Raising a lower bound with many small moment matrices: 2 electrons in 3 orbitals of the benzenium ion with its C3–H9 bond stretched to 2.25 Å

The benzenium ion (C₆H₇⁺, SMILES C1=C[CH+]C=CC1, with its heavy atoms numbered from the left), with its C3–H9 bond stretched from 1.08 to 2.25 Å. Bond lengths in Å: C2–C3, C3–C4 1.40; C4–C5 1.37. We keep 2 electrons in 3 delocalized RHF/6-31G orbitals, named by their main parts, and freeze the other 40. Filled in the mean field: 1 = π(C3–C4–C5). Empty: 2 = π*(C2–C3–C4) − π*(C4–C5), 3 = π*(C2–C3–C4) + π*(C4–C5).

Let a_p and b_p remove an up and a down electron from orbital p, and E_pq = a_p†a_q + b_p†b_q. Then H = Σ h_pq E_pq + ½ Σ (pq|rs) (E_pq E_rs − δ_qr E_ps) is defined by these rounded integrals, with h_pq = h_qp and (pq|rs) = (qp|rs) = (rs|pq). Any others are set to zero. That can drop small repulsion integrals. With that and the rounding, this H is only a model of the active space. Energies are in millihartree.
h11 = −1016, h22 = −672, h33 = −575, h12 = −11, h13 = −53, h23 = 55
(11|11) = 410, (11|22) = 335, (11|33) = 405, (22|22) = 375, (22|33) = 363, (33|33) = 434
(12|12) = 79, (13|13) = 92, (23|23) = 113
(11|12) = 11, (11|13) = 53, (11|23) = −39, (22|12) = 6, (22|13) = −37, (22|23) = 6, (33|12) = −15, (33|13) = 43, (33|23) = −4
(12|13) = −24, (12|23) = −83, (13|23) = −9

E₀ is the lowest energy of this finite-basis H for 2 electrons with total spin 0. ⟨H⟩ is linear in the moments γ_pq = ⟨E_pq⟩ and Γ(pq|rs) = ⟨E_pq E_rs⟩ − δ_qr γ_ps, the spin-free one- and two-electron reduced density matrices (RDMs). As H is real, we can take the state to be real, with γ_pq = γ_qp and Γ(pq|rs) = Γ(rs|pq) = Γ(qp|sr). Minimizing ⟨H⟩ over all values of the moments that meet a chosen set of necessary conditions is a semidefinite program, and gives a lower bound (the variational 2-RDM method, or bootstrap).

Our operators are the excitations E_pq, the triplet excitations M_pq = √6 b_p†a_q, the singlet pairs S_pq = b_q a_p + b_p a_q, the triplet pairs T_pq = √6 a_q a_p, the hole pairs S† and T†, and c_p = √2 a_p and c†. The square roots only clear fractions. Averaging a state over all directions of its spin leaves γ and Γ unchanged, so we always do so, for trial states too. Then γ and Γ determine the averages of our operators' products. Normal ordering gives
⟨E_pq†E_rs⟩ = δ_pr γ_qs + Γ(qp|rs)
⟨M_pq†M_rs⟩ = 3δ_pr γ_qs − Γ(qp|rs) − 2Γ(qs|rp)
⟨S_pq†S_rs⟩ = Γ(pr|qs) + Γ(ps|qr)
For holes, add 2δ_pq w_rs + 2δ_rs w_pq − δ_ps w_rq − δ_rq w_ps to each Γ(pq|rs), where w = δ − γ.

The N-representability conditions that we impose are:
- Sum rules, two for the number of electrons and one for the total spin: R = Σ γ_pp − 2, R_pq = Σ_r Γ(pq|rr) − γ_pq and V_pq = Σ_r Γ(pr|rq) − γ_pq are zero.
- Box bounds: 0 ≤ γ_pp ≤ 2, 0 ≤ Γ(pp|qq) ≤ 4, and any other γ is within ±1 and Γ within ±2.
- ⟨A†A⟩ ≥ 0 for each single operator A above.
- The square O†O has ⟨O†O⟩ ≥ 0 for every real combination O of the operators in a chosen basis, so that their moment matrix ⟨A†B⟩ is positive semidefinite. It has a block for each type of operator, and the constant 1 counts as type E. Complete blocks give the P (S, T), Q (S†, T†) and G (E, M) conditions. With only two electrons, P alone would already be exact.

This H is small enough to diagonalize, so we do that first. To make a trial state, we take the main kets of the exact lowest state, and optimize and round their amplitudes. This trial state, which we don't normalize, gives an upper bound. In its kets, pq creates the singlet pair a_p†b_q† + a_q†b_p†, and pp creates a_p†b_p†.
ψ = 500|11⟩ − 57|22⟩ − 45|33⟩ + 22|23⟩ + 8|12⟩ − 8|13⟩
Its energy is U ≈ −1641.392, and its correlation energy, counted from its first ket, is 19.4. The orbitals hold 1.95, 0.03 and 0.02 electrons. By the gap we mean U minus the lower bound, and by a gain or loss a rise or fall of the lower bound. We also solve with complete blocks beforehand, and use that bound and E₀ to judge our progress and decide when to stop.

We start with an empty basis. The bound is then −3894.

Small matrices are cheaper than large ones, so instead of enlarging that basis we now choose small sets of operators of one type, and require each set's own moment matrix to be positive semidefinite. Sets may overlap. A step can start a new set, extend one, or merge two, and its cost is the number of new entries below the diagonal. At each step we look for moves that would rule out the current minimizer, and shortlist them by cheap estimates that use ψ. We try each candidate by solving again, and keep the one that gains most for its cost. Those that we show or work through are picked afterwards: the best of each sort of move, and a random sample of the others. Choices are made before rounding, and ties or very near ties are broken arbitrarily. Gains, losses and computed bounds follow from the rounded gaps, so a very small gain or loss shows as zero. Moments, matrix entries, weights and other diagnostics are each rounded from unrounded values, so they can disagree in the last digits, or show as zero when small. Numbers are computed in floating point unless they are called proved. Proved bounds are rounded outwards, and the windows between them come from the printed numbers, as do percentages. By the minimizer we mean the optimal moments, taken near their analytic centre if they aren't unique.

Steps 1 to 3, showing only what we keep:
step | gap | choice | cost | gain
1 | 2253 | start {E13, E22} | 1 | 672
2 | 1581 | start {M12, M13} | 1 | 322
3 | 1259 | start {S13, S22} | 1 | 308

The dual solution is a certificate: it writes ⟨H⟩ as the bound plus nonnegative terms, such as weighted squares. A term's slack is its value in ψ, so the slacks add up to the gap and show where the bound, or ψ, falls short. In a tight certificate, an operator's square can therefore have a large weight only if the operator nearly annihilates ψ. A certificate's split into squares isn't unique, so squares that we quote in different places can come from different splits.

Step 4. The gap is 951. We try 25 candidates, and show 7.
Terms with most slack, taking at most one from each block: 113(2 + Γ(23|23)) has 228; 92(2 + Γ(13|13)) has 168.
The off-diagonal moments that lower the minimizer's energy most, relative to ψ, are Γ(12|23) = 1.41 (0.00 in ψ; coefficient −166 in ⟨H⟩, counting every term with this moment), Γ(23|23) = −2 (0.02 in ψ; coefficient 113 in ⟨H⟩) and Γ(11|13) = −2 (−0.03 in ψ; coefficient 106 in ⟨H⟩).
candidate | a violated O | ⟨O†O⟩ | in ψ | cost | gain
add M31 to {M12, M13} | M13 − M31 | −12 | 4.9 | 2 | 231
start {E12, E21} | E21 + 0.9 E12 | −2.3 | 1.6 | 1 | 97
start {M11, M12} | M11 − 0.9 M12 | −12 | 0.1 | 1 | 23
start {M11, M13} | M13 − 0.9 M11 | −15 | <0.1 | 1 | 57
start {M12, M21} | M21 − 0.9 M12 | −7.0 | 4.7 | 1 | 97
start {S22, S33} | S33 + 0.8 S22 | −5.1 | 0.13 | 1 | 189
start {S11†, S12†} | S12† + 0.9 S11† | −8.7 | 0.12 | 1 | 25
We start {S22, S33}.

Step 5. The gap is 762. We try 24 candidates, and show 5.
Slack in each block or other part of the certificate, leaving out any that rounds to zero: box bounds 717, single operators 27, E 11, M 1, S 6.
candidate | a violated O | ⟨O†O⟩ | in ψ | cost | gain
add S11 to {S22, S33} | S11 + S33 | −7.6 | 3.2 | 2 | 325
start {M12, M33} | M33 + 0.9 M12 | −7.2 | 0.09 | 1 | 85
start {M13, M31} | M13 − M31 | −11 | 4.9 | 1 | 165
start {M13, M32} | M13 + 0.8 M32 | −7.1 | 0.12 | 1 | 28
start {S13, S23} | S23 − 0.9 S13 | −6.5 | 0.01 | 1 | 129
We start {M13, M31}.

Step 6. The gap is 597. We try 23 candidates, and show 6.
Terms with most slack: 79(2 + Γ(12|12)) has 140; 48(2 − Γ(12|13)) has 92; 30(2 − Γ(12|33)) has 60.
The minimizer has Γ(22|23) = −2 (−0.01 in ψ; coefficient 12 in ⟨H⟩), γ22 = 0.69, Γ(22|22) = 0.69, Γ(22|33) = 0 and Γ(23|32) = 0. For O = M22 − 0.8 M32,
⟨O†O⟩ = [3γ22 − 3Γ(22|22)] + 0.64[3γ22 − 2Γ(22|33) − Γ(23|32)] + 4.8Γ(22|23) = 0.00 + 1.32 − 9.60 = −8.28, against 0.02 in ψ.
candidate | a violated O | ⟨O†O⟩ | in ψ | cost | gain
add M11 to {M12, M13} | M11 − M13 | −17 | <0.1 | 2 | 90
add M21 to {M12, M13} | M13 + 0.9 M21 | −8.0 | 4.3 | 2 | 172
start {M13, M23} | M13 + 0.9 M23 | −8.8 | 0.11 | 1 | 101
start {M22, M32} | M22 − 0.8 M32 | −8.3 | 0.02 | 1 | 40
start {S13, S23} | S23 − 0.9 S13 | −6.8 | 0.01 | 1 | 129
start {S11†, S13†} | S13† + 0.9 S11† | −8.1 | 0.09 | 1 | 44
We start {S13, S23}.

Step 7. The gap is 468. We try 22 candidates, and show 6.
Slack by part: box bounds 404, E 11, M 46, S 7.
candidate | a violated O | ⟨O†O⟩ | in ψ | cost | gain
merge {M12, M13} and {M13, M31} | M12 + M31 | −8.2 | 5.4 | 1 | 65
add M21 to {M12, M13} | M13 + 0.9 M21 | −8.1 | 4.3 | 2 | 172
start {M12, M21} | M12 − M21 | −7.5 | 4.6 | 1 | 98
start {M12, M22} | M22 + 0.8 M12 | −8.3 | 0.09 | 1 | 20
start {S11, S22} | S11 + S22 | −5.5 | 3.1 | 1 | 107
start {S11†, S23†} | S23† − 0.9 S11† | −4.9 | 1.7 | 1 | 66
We start {S11, S22}.

Step 8. The gap is 361. We try 22 candidates, and show 4.
Off the diagonal, the energy is lowered most by Γ(11|13) = −1.96 (−0.03 in ψ; coefficient 106 in ⟨H⟩), Γ(12|23) = 0.92 (0.00 in ψ; coefficient −166 in ⟨H⟩), Γ(11|23) = 1.41 (0.00 in ψ; coefficient −78 in ⟨H⟩) and γ13 = 0.96 (−0.03 in ψ; coefficient −106 in ⟨H⟩).
candidate | a violated O | ⟨O†O⟩ | in ψ | cost | gain
merge {M12, M13} and {M13, M31} | M12 + M31 | −7.9 | 5.4 | 1 | 62
merge {S13, S22} and {S22, S33} | S13 − S33 | −7.1 | 0.02 | 1 | 44
add M11 to {M12, M13} | M11 − M13 | −16 | <0.1 | 2 | 77
start {S12, S23} | S12 − S23 | −3.7 | <0.01 | 1 | 106
We start {S12, S23}.

Step 9. The gap is 255.0. We try 23 candidates, and show 7.
Terms with most slack: 48(2 − Γ(12|13)) has 92; 20(2 − Γ(13|33)) has 40; 20(2 + Γ(22|23)) has 40.
The minimizer has Γ(13|33) = 2 (0.00 in ψ; coefficient 86 in ⟨H⟩), γ33 = 0.04, Γ(11|33) = 0.00, Γ(13|31) = 0.00 and Γ(33|33) = 0.04. For O = M13 + M33,
⟨O†O⟩ = [3γ33 − 2Γ(11|33) − Γ(13|31)] + [3γ33 − 3Γ(33|33)] − 6Γ(13|33) = 0.12 + 0.00 − 12.00 = −11.88, against 0.1 in ψ.
candidate | a violated O | ⟨O†O⟩ | in ψ | cost | gain
merge {M12, M13} and {M13, M31} | M12 + 0.6 M31 | −5.0 | 1.9 | 1 | 77.4
add S23 to {S11, S22} | S22 + S23 | −7.9 | 0.02 | 2 | 132.2
start {M11, M13} | M11 − M13 | −12 | <0.1 | 1 | 39.8
start {M13, M33} | M13 + M33 | −12 | 0.1 | 1 | 39.8
start {S11, S23} | S23 − 0.6 S11 | −3.4 | 1.2 | 1 | 92.6
start {S12, S33} | S12 − S33 | −7.9 | 0.04 | 1 | 35.9
start {S11†, S23†} | S11† − 0.8 S23† | −5.0 | 1.1 | 1 | 80.1
We start {S11, S23}.

Step 10. The gap is 162.4. We try 22 candidates, and show 5.
Slack by part: box bounds 152, M 4, S 6.
Terms with most slack: 20(2 − Γ(13|33)) has 40; 20(2 + Γ(22|23)) has 40; 18(2 − Γ(13|23)) has 36.
Off the diagonal, the energy is lowered most by Γ(11|13) = −1.46 (−0.03 in ψ; coefficient 106 in ⟨H⟩), Γ(11|23) = 1.05 (0.00 in ψ; coefficient −78 in ⟨H⟩), γ13 = 0.55 (−0.03 in ψ; coefficient −106 in ⟨H⟩) and Γ(12|31) = 1.05 (0.00 in ψ; coefficient −48 in ⟨H⟩).
candidate | a violated O | ⟨O†O⟩ | in ψ | cost | gain
merge {S13, S22} and {S22, S33} | S13 − S33 | −7.9 | 0.02 | 1 | 40.2
merge {S11, S22} and {S11, S23} | S22 + S23 | −7.9 | 0.02 | 1 | 39.6
add E32 to {E13, E22} | E13 − E32 | −3.9 | 0.06 | 2 | 73.8
start {M11, M12} | M11 − M12 | −12 | 0.1 | 1 | 19.9
start {M22, M23} | M22 − M23 | −18 | 0.1 | 1 | 51.6
We start {M22, M23}.

Step 11. The gap is 110.8. We try 22 candidates, and show 6.
Slack by part: box bounds 100, M 4, S 7.
candidate | a violated O | ⟨O†O⟩ | in ψ | cost | gain
merge {S13, S22} and {S22, S33} | S13 − S33 | −7.9 | 0.02 | 1 | 40.2
add M11 to {M12, M13} | M11 − M13 | −12 | <0.1 | 2 | 60.1
add S12 to {S22, S33} | S12 − S33 | −7.9 | 0.04 | 2 | 56.0
start {M13, M32} | M13 + M32 | −12 | 0.2 | 1 | 35.2
start {M13, M33} | M13 + M33 | −12 | 0.1 | 1 | 39.6
start {S13, S33} | S13 − S33 | −7.9 | 0.02 | 1 | 39.9
We merge {S13, S22} and {S22, S33}.

Step 12. The gap is 70.6. We try 21 candidates, and show 5.
Terms with most slack: 18(2 − Γ(13|23)) has 36; 10(2 − Γ(12|22)) has 20.
The minimizer has Γ(12|22) = 2 (0.00 in ψ; coefficient 12 in ⟨H⟩), γ22 = 0.06, Γ(12|21) = 0.00 and Γ(22|22) = 0.05. For O = E12 − E22,
⟨O†O⟩ = [γ22 + Γ(12|21)] + [γ22 + Γ(22|22)] − 2Γ(12|22) = 0.06 + 0.11 − 4.00 = −3.83, against 0.09 in ψ.
candidate | a violated O | ⟨O†O⟩ | in ψ | cost | gain
add E12 to {E13, E22} | E12 − E22 | −3.8 | 0.09 | 2 | 23.0
add S12 to {S13, S22, S33} | S12 − S33 | −7.9 | 0.04 | 3 | 59.7
start {M13, M32} | M13 + M32 | −12 | 0.2 | 1 | 35.1
start {S12, S33} | S12 − S33 | −7.9 | 0.04 | 1 | 35.8
start {S11†, S12†} | S11† + S12† | −7.8 | 0.14 | 1 | 19.5
We start {S12, S33}.

Step 13. The gap is 34.8. We try 22 candidates, and show 8.
Slack by part: box bounds 24.0, M 4.2, S 6.6.
The minimizer has Γ(12|22) = 2 (0.00 in ψ; coefficient 12 in ⟨H⟩), Γ(11|22) = 0.00, Γ(12|21) = 0.00 and Γ(22|22) = 0.05. For O = S12 − S22,
⟨O†O⟩ = [Γ(11|22) + Γ(12|21)] + 2Γ(22|22) − 4Γ(12|22) = 0.00 + 0.10 − 8.00 = −7.90, against 0.07 in ψ.
candidate | a violated O | ⟨O†O⟩ | in ψ | cost | gain
merge {S13, S22, S33} and {S12, S33} | S12 − S22 | −7.9 | 0.07 | 2 | 23.9
add E12 to {E13, E22} | E12 − E22 | −3.8 | 0.09 | 2 | 23.0
add M22 to {M12, M13} | M12 + M22 | −12 | 0.1 | 2 | 20.1
add S22 to {S12, S23} | S12 − S22 | −7.9 | 0.07 | 2 | 24.1
start {E12, E22} | E12 − E22 | −3.8 | 0.09 | 1 | 19.1
start {S12, S13} | S12 + S13 | −3.8 | 0 | 1 | 3.8
start {S12, S22} | S12 − S22 | −7.9 | 0.07 | 1 | 19.9
start {S12†, S13†} | S12† + S13† | −1.7 | 0.09 | 1 | 3.4
We start {S12, S22}.

Step 14. The gap is 14.90. We try 18 candidates, and show 5.
Slack by part: box bounds 3.9, M 4.3, S 6.7.
Terms with most slack: the square of S33 + 0.8 S22 − 0.24 S13 with weight 36 has 4.4; 4.0(1 + γ23) has 3.9.
The minimizer has Γ(22|23) = −1.02 (−0.01 in ψ; coefficient 12 in ⟨H⟩), Γ(22|22) = 0.05, Γ(22|33) = 0.01 and Γ(23|32) = 0.01. For O = S22 + S23,
⟨O†O⟩ = 2Γ(22|22) + [Γ(22|33) + Γ(23|32)] + 4Γ(22|23) = 0.10 + 0.02 − 4.08 = −3.96, against 0.02 in ψ.
candidate | a violated O | ⟨O†O⟩ | in ψ | cost | gain
merge {S13, S23} and {S12, S23} | S12 + S13 | −3.8 | 0 | 1 | 3.80
merge {S12, S23} and {S12, S22} | S22 + S23 | −4.0 | 0.02 | 1 | 4.17
start {S22, S23} | S22 + S23 | −4.0 | 0.02 | 1 | 3.99
start {T12†, T13†} | T12† − T13† | −5.7 | 0.04 | 1 | 3.78
start {c2, c3} | c2 + c3 | −1.9 | 0.01 | 1 | 3.78
We merge {S12, S23} and {S12, S22}.

Step 15. The gap is 10.73. We try 22 candidates, and show 8.
Terms with most slack: the square of S33 + 0.8 S22 − 0.24 S13 with weight 36 has 4.4; the square of M13 − 0.15 M31 with weight 105 has 3.1; the square of S22 + 0.17 S11 with weight 119 has 1.3.
Off the diagonal, the energy is lowered most by Γ(13|13) = −0.28 (−0.18 in ψ; coefficient 92 in ⟨H⟩), Γ(11|23) = 0.09 (0.00 in ψ; coefficient −78 in ⟨H⟩), Γ(12|12) = −0.31 (−0.22 in ψ; coefficient 79 in ⟨H⟩) and Γ(23|23) = −0.04 (0.02 in ψ; coefficient 113 in ⟨H⟩).
candidate | a violated O | ⟨O†O⟩ | in ψ | cost | gain
merge {S13, S23} and {S12, S22, S23} | S12 − S13 − 0.03 S22 | −0.37 | 0.005 | 2 | 1.70
merge {S11, S22} and {S13, S22, S33} | S33 + 0.9 S22 + 0.3 S11 − 0.02 S13 | −0.33 | 0.045 | 2 | 9.12
add S33 to {S11, S22} | S33 + 0.9 S22 + 0.3 S11 | −0.33 | 0.045 | 2 | 9.12
add S11 to {S13, S22, S33} | S33 + 0.9 S22 + 0.3 S11 | −0.33 | 0.045 | 3 | 9.12
add S13 to {S12, S33} | S12 − S13 | −0.37 | 0.004 | 2 | 1.14
start {M23, M33} | M33 − 0.9 M23 | −0.28 | 0.011 | 1 | 0.50
start {M32, M33} | M33 − 0.8 M32 | −0.42 | 0.11 | 1 | 0.06
start {S11, S33} | S33 + 0.15 S11 | −0.020 | 0.014 | 1 | 1.79
We merge {S11, S22} and {S13, S22, S33}.

Step 16. The gap is 1.614. We try 20 candidates, and show 6.
Terms with most slack: the square of M13 + 0.83 M12 with weight 24 has 0.75; the square of M22 − 0.44 M23 with weight 6.1 has 0.27.
The minimizer has Γ(12|31) = 0.046 (0.00 in ψ; coefficient −48 in ⟨H⟩), Γ(11|23) = 0.05 (0.00 in ψ; coefficient −78 in ⟨H⟩), γ11 = 1.942, γ22 = 0.03, Γ(11|11) = 1.940, Γ(22|33) = 0.00 and Γ(23|32) = 0.00. For O = M11 + 0.7 M32,
⟨O†O⟩ = [3γ11 − 3Γ(11|11)] + 0.49[3γ22 − 2Γ(22|33) − Γ(23|32)] − 1.4[Γ(11|23) + 2Γ(12|31)] = 0.006 + 0.044 − 0.199 = −0.149, against 0.043 in ψ.
candidate | a violated O | ⟨O†O⟩ | in ψ | cost | gain
merge {M12, M13} and {M13, M31} | M13 + 0.5 M12 − 0.1 M31 | −0.026 | 0.0070 | 1 | 0.923
add M11 to {M22, M23} | M11 + 0.8 M23 | −0.17 | 0.037 | 2 | 1.043
start {M11, M32} | M11 + 0.7 M32 | −0.15 | 0.043 | 1 | 0.333
start {M23, M32, M33} | M33 − 0.8 M32 − 0.7 M23 | −0.40 | 0.036 | 3 | 1.122
start {M23, M33} | M33 − 0.8 M23 | −0.12 | 0.007 | 1 | 0.767
start {S23, S33} | S23 + 0.8 S33 | −0.086 | 0.0031 | 1 | 0.954
We start {S23, S33}.

Step 17. The gap is 0.660. We try 19 candidates, and show 7.
Slack by part: M 0.27, S 0.39.
Terms with most slack: the square of M22 − 0.57 M23 with weight 4.7 has 0.27; the square of S13 − 0.46 S23 with weight 38 has 0.19; the square of S12 − 0.26 S33 with weight 17 has 0.10.
The minimizer has Γ(11|23) = 0.019 (0.000 in ψ; coefficient −78 in ⟨H⟩) and Γ(12|31) = 0.019 (0.000 in ψ; coefficient −48 in ⟨H⟩). For A = S12† and B = S13†,
⟨A†A⟩ = 2 − γ11 − γ22 + Γ(11|22) + Γ(12|21) = 0.025
⟨A†B⟩ = −γ23 + Γ(11|23) + Γ(12|31) = 0.039, ⟨B†B⟩ = 2 − γ11 − γ33 + Γ(11|33) + Γ(13|31) = 0.034
So O = A − 0.9B has ⟨O†O⟩ = −0.018, against 0.015 in ψ.
candidate | a violated O | ⟨O†O⟩ | in ψ | cost | gain
merge {S13, S23} and {S12, S22, S23} | S12 − S13 + 0.2 S22 | −0.078 | 0.0003 | 2 | 0.539
add S11 to {S13, S23} | S13 − S23 + 0.1 S11 | −0.014 | 0.0062 | 2 | 0.250
add S12 to {S13, S23} | S12 − S13 | −0.071 | 0.0040 | 2 | 0.277
add S13 to {S12, S22, S23} | S12 − S13 | −0.071 | 0.0040 | 3 | 0.539
add S13 to {S23, S33} | S13 − 0.9 S23 − 0.6 S33 | −0.015 | <0.0001 | 2 | 0.250
start {S12, S13} | S12 − S13 | −0.071 | 0.0040 | 1 | 0.277
start {S12†, S13†} | S12† − 0.9 S13† | −0.018 | 0.015 | 1 | 0.141
We start {S12, S13}.

Step 18, showing only what we keep:
step | gap | choice | cost | gain
18 | 0.383 | merge {S13, S23} and {S11, S23} | 1 | 0.241

We stop here, because the gap meets our target of 0.251. We did try 18 more candidates, which would have gained up to 0.141, but we leave them out. We end with 10 sets and 19 entries, for which the bound is −1641.534 and the gap is 0.142:
set | loss if removed
E13, E22 | 0.000
M12, M13 | 0.000
M13, M31 | 0.000
M22, M23 | 0.000
S12, S33 | 36.0
S12, S22, S23 | 78.5
S11, S13, S22, S33 | 731
S23, S33 | 0.259
S12, S13 | 0.268
S11, S13, S23 | 233.3
Merging all the sets of each type would take 26 entries and leave a gap of 0.001.

Completing every block, which gives all of P, Q and G, would leave a gap of 0.001. Adding the T1 and T2 conditions as well, ⟨O†O + OO†⟩ ≥ 0 for every cubic O, would leave 0.001.

For a proof in whole numbers, we take the conditions that we chose, and leave out operators or split blocks wherever that loses little. We then search for whole numbers near their sum-of-squares certificate for 40⟨H⟩, by lattice reduction and simulated annealing. Each Gram matrix Z below is given by its lower triangle. It is positive semidefinite, since in Gaussian elimination every pivot is positive, and so Σ Z_AB ⟨A†B⟩ ≥ 0.

S12: 796
S33: −180 43
Pivots: 796, 2.3

S12: 6401
S23: −3460 4754
S22: −100 1220 482
Pivots: 6401, 2884, 9.0

S33: 8765
S22: 1130 6238
S13: −200 −1660 5203
S11: 920 790 −119 172
Pivots: 8765, 6092, 4760, 0.03

S23: 2422
S33: 1020 442
Pivots: 2422, 12

S13: 519
S12: −160 149
Pivots: 519, 100

S23: 10224
S13: −700 5122
S11: −480 119 24
Pivots: 10224, 5074, 0.003

Sum rules: −32820 R + 7043 R11 + 200 R12 + 3960 R13 − 989 R22 − 2800 R23 − 1891 R33 + 765 V11 + 680 V12 + 280 V13 − 4951 V22 − 1600 V23 − 7929 V33
Subtract the averages of all these from 40⟨H⟩. For example, these coefficients of 40⟨H⟩ split as follows:
γ13: −4240 = −4240 (sum rules)
γ23: 4400 = 4400 (sum rules)
Γ(11|12): 880 = 880 (sum rules)
Γ(11|13): 4240 = 4240 (sum rules)
Γ(12|12): 3160 = 3160 (S)
Γ(12|13): −1920 = −1920 (S)
Γ(13|13): 3680 = 3680 (S)
Γ(23|23): 4520 = 4520 (S)
The remainder is −65640 − 12γ11 + 204Γ(11|33), which by the box bounds is at least −65664.
So E₀ ≥ −65664/40. The computed bound was −1641.534, so this shorter proof gives up 0.066.

With the trial state, we have proved −1641.600 ≤ E₀ ≤ −1641.391, a window of 0.209, or 1.1% of ψ's correlation energy. Our earlier diagonalization gave E₀ ≈ −1641.393, so the lower bound is off by 0.207 and the upper by 0.002.